Building a superpotential for a shifted logarithmic potential, one function at a time

In the continuum in three dimensions, H = −∇² + V(r) (ħ = 1, mass ½), with V(r) = 2 ln(1 + r). Bound the lowest level E with ℓ = 0 and with ℓ = 1 by factorizing H. Errors are relative to the kinetic energy.

Bounds are rounded outwards (lower ones down, upper ones up). Errors come from the printed numbers, unless stated otherwise.

For ℓ = 0 and any φ(r), let A = d/dr − 1/r + φ. On reduced radial functions H = A†A + L, where L = V + φ′ + 2φ/r − φ², so E ≥ inf L (Barta), as A†A ≥ 0. If the solution of Au = 0 has a finite norm and energy, it gives the upper bound ⟨L⟩. Maximizing inf L is a convex problem. Of 27 candidate terms, each step adds the one that does best and can be rounded and proved in interval arithmetic, with near ties going to the shorter formula. A few of the others, picked by rank, are compared with it, using unrounded and uncertified optima. The tables give each step's bounds, L at a few radii, and the time to round and prove the lower bound. Errors are measured from the middle of the node count's interval.

1. Alone, r/√(1 + r²) leaves an error of 24%. Using r e^(−0.5r) instead would make it 1.3 times as large, and using r/(4 + r²) instead would make it 1.4 times as large. With φ = 0.9r/√(1 + r²), L = 2 ln(1 + r) + 2.7/√(1 + r²) − 0.81r²/(1 + r²) − 0.9r²/(1 + r²)^(3/2) ≥ 2.414, tightest at r ≈ 1.7. Here u = r exp(−0.9√(1 + r²)).
2. Adding r e^(−0.25r²) removes 56% of the error. That gain would be 80% as large with r/√(25 + r²), under 1% with 1/√r and under 1% with a constant. With φ = 1.22r/√(1 + r²) − 0.32r e^(−0.25r²), L = 2 ln(1 + r) + 3.66/√(1 + r²) − 1.4884r²/(1 + r²) − 1.22r²/(1 + r²)^(3/2) − 0.96e^(−0.25r²) + 0.16r²e^(−0.25r²) + 0.7808r²e^(−0.25r²)/√(1 + r²) − 0.1024r²e^(−0.5r²) ≥ 2.494, tightest at r ≈ 1.3 and 3.6. Here u = r exp(−1.22√(1 + r²) − 0.64e^(−0.25r²)).
3. Adding r e^(−0.2r) removes 41% of the error. That gain would be 98% as large with r e^(−r²), under 1% with 1/√r and under 1% with a constant. With φ = 0.85r/√(1 + r²) − 0.186r e^(−0.25r²) + 0.176r e^(−0.2r), φ′ = 0.85/(1 + r²)^(3/2) + 0.093(r² − 2)e^(−0.25r²) + 0.0352(5 − r)e^(−0.2r) and L ≥ 2.52, tightest at r ≈ 0, 1.5 and 3.2.
4. Adding r/(25 + r²) removes 92% of the error. That gain would be 91% as large with e^(−r). With φ = −0.3r/√(1 + r²) − 0.11r e^(−0.25r²) + 2.651r e^(−0.2r) − 34.327r/(25 + r²), φ′ = −0.3/(1 + r²)^(3/2) + 0.055(r² − 2)e^(−0.25r²) + 0.5302(5 − r)e^(−0.2r) + 34.327(5 + r)(r − 5)/(25 + r²)² and L ≥ 2.5543, tightest at r ≈ 0.68, 1.3 and 2.8.
5. Adding r e^(−0.04r²) removes 48% of the error. That gain would be 73% as large with r/√(25 + r²). With φ = −0.3r/√(1 + r²) − 0.096r e^(−0.25r²) + 2.59r e^(−0.2r) − 29.5r/(25 + r²) − 0.1518r e^(−0.04r²), φ′ = −0.3/(1 + r²)^(3/2) + 0.048(r² − 2)e^(−0.25r²) + 0.518(5 − r)e^(−0.2r) + 29.5(5 + r)(r − 5)/(25 + r²)² + 0.006072(2r² − 25)e^(−0.04r²) and L ≥ 2.5558, tightest at r ≈ 0.51 and 1.6.

A validated node count gives 2.55742 < E < 2.55743, with a kinetic energy near 0.606.
step | lower | error | upper | error | L(0.3) | L(0.93) | L(1.7) | L(2.6) | L(4) | time
1 | 2.414 | 24% | 2.573 | 2.6% | 2.973 | 2.611 | 2.415 | 2.544 | 2.906 | 20 ms
2 | 2.494 | 10% | 2.5590 | 0.26% | 2.943 | 2.570 | 2.521 | 2.546 | 2.511 | 40 ms
3 | 2.52 | 6.2% | 2.5586 | 0.19% | 2.793 | 2.589 | 2.525 | 2.531 | 2.563 | 70 ms
4 | 2.5543 | 0.52% | u ∉ L² | – | 2.5656 | 2.5547 | 2.5552 | 2.5548 | 2.5946 | 0.1 s
5 | 2.5558 | 0.27% | u ∉ L² | – | 2.5606 | 2.5582 | 2.5560 | 2.5580 | 2.5608 | 0.2 s

Refitting without one term multiplies the final unrounded error by 6.1 (r/√(1 + r²)), 15 (r e^(−0.25r²)), 26 (r e^(−0.2r)), 21 (r/(25 + r²)) and 2.0 (r e^(−0.04r²)). At step 5 the dual optimum (uncertified), the lowest-energy distribution that these terms can't rule out, puts probabilities 0.141, 0.659 and 0.200 at r ≈ 0.502, 1.59 and 3.30. Its ⟨r⟩ ≈ 1.78 and ⟨V⟩ ≈ 1.95 compare with the true 1.77 and 1.95.

For ℓ = 1, L = V + φ′ + 4φ/r − φ².

1. Alone, r/√(0.25 + r²) leaves an error of 23%. Using a constant instead would make it 1.1 times as large, and using r e^(−0.2r) instead would make it 1.1 times as large. With φ = 0.9r/√(0.25 + r²), L = 2 ln(1 + r) + 4.5/√(0.25 + r²) − 0.81r²/(0.25 + r²) − 0.9r²/(0.25 + r²)^(3/2) ≥ 3.152, tightest at r ≈ 2.5. Here u = r² exp(−0.9√(0.25 + r²)).
2. Adding r/√(25 + r²) removes 95% of the error. That gain would be 99.8% as large with r e^(−0.1r). With φ = 0.3r/√(0.25 + r²) + 1.153r/√(25 + r²), L = 2 ln(1 + r) + 1.5/√(0.25 + r²) + 5.765/√(25 + r²) − 0.09r²/(0.25 + r²) − 0.6918r²/√(6.25 + 25.25r² + r⁴) − 1.329409r²/(25 + r²) − 0.3r²/(0.25 + r²)^(3/2) − 1.153r²/(25 + r²)^(3/2) ≥ 3.311, tightest at r ≈ 1.9 and 4.2. Here u = r² exp(−1.153√(25 + r²) − 0.3√(0.25 + r²)).
3. Adding r/(4 + r²) removes 62% of the error. That gain would be 75% as large with r/√(4 + r²). With φ = 0.16r/√(0.25 + r²) + 1.238r/√(25 + r²) + 0.383r/(4 + r²), φ′ = 0.32/(1 + 4r²)^(3/2) + 30.95/(25 + r²)^(3/2) − 0.383(2 + r)(r − 2)/(4 + r²)² and L ≥ 3.3158, tightest at r ≈ 1.7 and 3.5.

A validated node count gives 3.3187690 < E < 3.3187691, with a kinetic energy near 0.717.
step | lower | error | upper | error | L(0.8) | L(1.8) | L(2.7) | L(3.9) | L(6) | time
1 | 3.152 | 23% | 3.351 | 4.5% | 4.677 | 3.269 | 3.155 | 3.301 | 3.686 | 20 ms
2 | 3.311 | 1.1% | 3.31893 | 0.022% | 3.4791 | 3.3112 | 3.3157 | 3.3118 | 3.3389 | 30 ms
3 | 3.3158 | 0.41% | 3.318829 | 0.0084% | 3.3501 | 3.3160 | 3.3168 | 3.3166 | 3.3638 | 60 ms

At step 2 the dual optimum (uncertified), the lowest-energy distribution that these terms can't rule out, puts probabilities 0.60 and 0.40 at r ≈ 1.88 and 4.20. Its ⟨r⟩ ≈ 2.81 and ⟨V⟩ ≈ 2.59 compare with the true 2.81 and 2.60.

These factorizations alone put the excitation energy between 0.7572 and 0.7631.